Local energies for the Bose–Hubbard model on an open chain of four sites

The bonds ⟨ij⟩ are 1–2, 2–3, 3–4. N bosons have H = −Σ t(bᵢ†bⱼ + bⱼ†bᵢ) + Σ U nᵢ(nᵢ − 1)/2. Enclose the lowest eigenvalue E₀ for
  (a) N = 3; t = 3; U = 3 on sites 1, 4 and 1 elsewhere
  (b) N = 3; t = 1 on 2–3 and 2 elsewhere; U = −1 on sites 1, 4 and 3 elsewhere

Bounds are rounded outwards (lower ones down, upper ones up). Percentages come from the rounded numbers as printed.

(a) Use the symmetric wavefunction ψ of the N positions, labelled by the sites' occupations. A hop from a site with n bosons then carries a factor n. No off-diagonal element is positive, so by Perron–Frobenius some ground state is nonnegative and has every symmetry. Up to the site permutation (1 4)(2 3), the amplitudes (with their weights) are ψ₁ on 3000 (2), ψ₂ on 2100 (6), ψ₃ on 2010 (6), ψ₄ on 2001 (6), ψ₅ on 1200 (6), ψ₆ on 1110 (12), ψ₇ on 1101 (12), ψ₈ on 1020 (6), ψ₉ on 0300 (2), ψ₁₀ on 0210 (6). The weight w counts the configurations that share an amplitude, times N!/Π nᵢ!. H is symmetric for the squared norm Σ wψ², and ⟨H⟩ = Σ wψ(Hψ)/Σ wψ². On the amplitudes, H acts as
  (Hψ)₁ = 9ψ₁ − 9ψ₂
  (Hψ)₂ = −3ψ₁ + 3ψ₂ − 3ψ₃ − 6ψ₅
  (Hψ)₃ = −3ψ₂ + 3ψ₃ − 3ψ₄ − 6ψ₆
  (Hψ)₄ = −3ψ₃ + 3ψ₄ − 6ψ₇
  (Hψ)₅ = −6ψ₂ + ψ₅ − 6ψ₆ − 3ψ₉
  (Hψ)₆ = −3ψ₃ − 3ψ₅ − 3ψ₇ − 3ψ₈ − 3ψ₁₀
  (Hψ)₇ = −3ψ₄ − 3ψ₆ − 3ψ₇ − 3ψ₈
  (Hψ)₈ = −6ψ₆ − 6ψ₇ + ψ₈ − 3ψ₁₀
  (Hψ)₉ = −9ψ₅ + 3ψ₉ − 9ψ₁₀
  (Hψ)₁₀ = −6ψ₆ − 3ψ₈ − 3ψ₉ − 5ψ₁₀
The row sums are 0, −9, −9, −6, −14, −15, −12, −14, −15, −17, so E₀ ≥ −17 (Gershgorin).

For any positive ψ, the lowest level is a weighted average of the entry-by-entry ratios Hψ/ψ, as the overlap of ψ with that nonnegative ground state shows. So the least ratio is a lower bound (Barta), while ⟨H⟩ is an upper bound. ψ = (1, 2, 2, 1, 3, 3, 2, 3, 4, 4) gives Hψ = (−9, −21, −21, −15, −39, −42, −27, −39, −51, −59), with ratios −9, −10.5, −10.5, −15, −13, −14, −13.5, −13, −12.75, −14.75. The least gives E₀ ≥ −15, and ⟨H⟩ = (−18 − 252 − 252 − 90 − 702 − 1512 − 648 − 702 − 408 − 1416)/(2 + 24 + 24 + 6 + 54 + 108 + 48 + 54 + 32 + 96) = −375/28 ≤ −13.3928.

ψ = (2, 5, 6, 4, 10, 12, 8, 12, 15, 18) gives Hψ = (−27, −69, −81, −54, −137, −162, −108, −162, −207, −243), with ratios −13.5, −13.8, −13.5, −13.5, −13.7, −13.5, −13.5, −13.5, −13.8, −13.5. The least gives E₀ ≥ −69/5 = −13.8, and ⟨H⟩ = (−108 − 2070 − 2916 − 1296 − 8220 − 23328 − 10368 − 11664 − 6210 − 26244)/(8 + 150 + 216 + 96 + 600 + 1728 + 768 + 864 + 450 + 1944) ≤ −13.5439.

Hence −13.8 ≤ E₀ ≤ −13.5439, a gap of 1.9% of the trial energy's depth below the best unsymmetrized configuration (at 0). Numerically (uncertified) E₀ ≈ −13.5450, so the lower bound has over 99% of the slack.

(b) Now
  (Hψ)₁ = −3ψ₁ − 6ψ₂
  (Hψ)₂ = −2ψ₁ − ψ₂ − ψ₃ − 4ψ₅
  (Hψ)₃ = −ψ₂ − ψ₃ − 2ψ₄ − 4ψ₆
  (Hψ)₄ = −2ψ₃ − ψ₄ − 4ψ₇
  (Hψ)₅ = −4ψ₂ + 3ψ₅ − 2ψ₆ − 2ψ₉
  (Hψ)₆ = −2ψ₃ − ψ₅ − 2ψ₇ − ψ₈ − 2ψ₁₀
  (Hψ)₇ = −2ψ₄ − 2ψ₆ − ψ₇ − 2ψ₈
  (Hψ)₈ = −2ψ₆ − 4ψ₇ + 3ψ₈ − 2ψ₁₀
  (Hψ)₉ = −6ψ₅ + 9ψ₉ − 3ψ₁₀
  (Hψ)₁₀ = −4ψ₆ − 2ψ₈ − ψ₉ + ψ₁₀
The row sums are −9, −8, −8, −7, −5, −8, −7, −5, 0, −6, so E₀ ≥ −9.

ψ = (5, 4, 4, 3, 3, 4, 3, 3, 2, 3) gives Hψ = (−39, −30, −30, −23, −19, −26, −23, −17, −9, −21), with ratios of about −7.8, −7.5, −7.5, −7.67, −6.33, −6.5, −7.67, −5.67, −4.5, −7. The least gives E₀ ≥ −39/5 = −7.8, and ⟨H⟩ = (−390 − 720 − 720 − 414 − 342 − 1248 − 828 − 306 − 36 − 378)/(50 + 96 + 96 + 54 + 54 + 192 + 108 + 54 + 8 + 54) = −2691/383 ≤ −7.0261.

ψ = (19, 13, 12, 10, 8, 10, 9, 7, 5, 8) gives Hψ = (−135, −95, −85, −70, −58, −73, −63, −51, −27, −51), with ratios of about −7.11, −7.31, −7.08, −7, −7.25, −7.3, −7, −7.29, −5.4, −6.375. The least gives E₀ ≥ −95/13 ≥ −7.3077, and ⟨H⟩ = (−5130 − 7410 − 6120 − 4200 − 2784 − 8760 − 6804 − 2142 − 270 − 2448)/(722 + 1014 + 864 + 600 + 384 + 1200 + 972 + 294 + 50 + 384) ≤ −7.1048.

Hence −7.3077 ≤ E₀ ≤ −7.1048, a gap of 4.9% of the trial energy's depth below the best unsymmetrized configuration (at −3). Numerically E₀ ≈ −7.1157, so the lower bound has 95% of the slack.